A random-field ferromagnet on the NbO net, repeating every 24 sites

The infinite NbO net consists of the integer points (x, y, z) with one or two odd coordinates, with metric R² = x² + y² + z². Spins σ = ±1 have H = −Σ J σσ′ − Σ η σ, with bonds on the pairs at R² = 1. The couplings have periods (2,2,2), (2,−2,2) and (−2,2,2). A cell's sites are a (1,0,0), b (0,1,0), c (2,−1,1), d (0,0,1), e (1,0,1), f (0,1,1), g (2,1,1), h (−1,2,1), i (1,2,1), j (1,−1,2), k (1,0,2), l (3,0,2), m (−1,1,2), n (0,1,2), o (1,1,2), p (2,1,2), q (1,2,2), r (0,3,2), s (0,0,3), t (2,0,3), u (2,1,3), v (0,2,3), w (1,2,3), x (1,1,4). Two letters name a bond, which may cross into the next cell. Unless listed, J = 1 and η = 0.

Sample 1: η = 1 on l; η = −2 on b, s; η = 2 on q, r; η = −3 on i; η = 3 on f; η = −4 on a, x.
Sample 2: η = −1 on j, t; η = −2 on e, p; η = 2 on r, x; η = −3 on i, w; η = 4 on m, s.
Sample 3: η = 1 on c; η = 2 on q; η = −3 on b; η = 3 on d; η = −4 on p.
Sample 4: η = −1 on i; η = −2 on a, e, l, t; η = 2 on j, u; η = −3 on c, d, p, r; η = 3 on m, v, w, x; η = −4 on g, q; η = 4 on b, k, o, s.

Bound each sample's ground-state energy per cell, E₀, over all configurations of the infinite lattice.

Per cell, E = −S + 2W, where S is the sum of the strengths |J| and |η|, and W is that sum over the broken (positive) terms. A path of bonds between opposite fields, written [a…b], must break a bond or an end's field. If such paths are weighted so that those through each term add to at most its strength, their total weight is at most W. Those tried here repeat no letter and have at most 6 terms.

Sample 1 has S = 71. Its shortest candidates have 3 terms ([bf], [il], [iq], [lx], [rx]), and the best weights give W ≥ 4. Breaking bf, iq, rx, l in every cell (a single letter is a field) would pay for these, but gives [bjr] no break. Allowing up to 4, 5 terms (17, 38 candidates) gives 7, 8.
The certificate puts weight 1 on [bf], [iq], [lx], [rx], [bjq], [fti], [rgs], [aedf]. So E₀ ≥ −71 + 2·8 = −55.
Setting σ = −1 on the whole cell breaks f, l, q, r, so W = 8 and E₀ = −55. The shortest paths proved 50% of W.

Sample 2 has S = 72. Its shortest candidates have 3 terms ([is], [jr], [mp]), and the best weights give W ≥ 3. Breaking is, jr, mp in every cell would pay for these, but gives [eam] no break. Allowing up to 4, 5 terms (17, 56 candidates) gives 8, 12.
The certificate puts weight 1 on [is], [jr], [mp], [eam], [ilm], [wlx], [evgs], [iths], [mnop], [rudw], [scvw], [tfbx]. So E₀ ≥ −72 + 2·12 = −48.
Setting σ = +1 on the whole cell breaks e, i, j, p, t, w, so W = 12 and E₀ = −48. The shortest paths proved 25% of W. A ground state can break terms with spare strength only at zero density, and here these are ah, ax, bc, bj, cn, de, df, ek, fn, gp, gr, hk, iq, jk, jq, ko, oq, pu, qw, rx, tu.

Sample 3 has S = 61. Its shortest candidate has 3 terms ([bc]), and the best weights give W ≥ 1. Breaking bc in every cell would pay for it, but gives [bjq] no break. Allowing up to 4, 5, 6 terms (5, 10, 50 candidates) gives 5, 5, 6.
The certificate puts weight 1 on [bc], [bjq], [bfd], [dup], [poq], [deamp]. So E₀ ≥ −61 + 2·6 = −49.
Setting σ = −1 on the whole cell breaks c, d, q, so W = 6 and E₀ = −49. The shortest paths proved 17% of W.

Sample 4 has S = 109. Its shortest candidates have 3 terms ([am], [ax], [bc], [cs], [cv], [du], [dw], [ek], [ev], [gs], [gv], [is], [jq], [jr], [lm], [lw], [lx], [mp], [op], [oq], [pu], [qw], [ru], [rx], [tu]), and the best weights give W ≥ 22. Breaking am, ax, bc, cs, cv, dw, ek, ev, gs, gv, is, jq, jr, mp, op, oq, qw, rx, l, u in every cell would pay for these, but gives [ahs] no break. Allowing up to 4, 5 terms (80, 237 candidates) gives 26, 27.
The certificate puts weight 1 on [am], [bc], [cs], [cv], [dw], [ek], [ev], [gv], [gs], [is], [jr], [jq], [lx], [lm], [mp], [oq], [op], [pu], [qw], [rx], [ru], [ahs], [bft], [kht], [dfno], [deax], [qilw]. So E₀ ≥ −109 + 2·27 = −55.
Setting σ = +1 only on b, j, k, o, s, v, w, x breaks ax, bc, bf, cs, cv, dw, ek, ev, gs, gv, hk, hs, is, jq, jr, lw, lx, no, op, oq, qw, rx, m, u, so W = 27 and E₀ = −55. The shortest paths proved 81% of W. Strength is spare on bj, bx, cn, du, gp, gr, it, jk, ko, mn, tu, vw, b, g, k, o.

All this took 0.2 s, with the cell's paths already listed.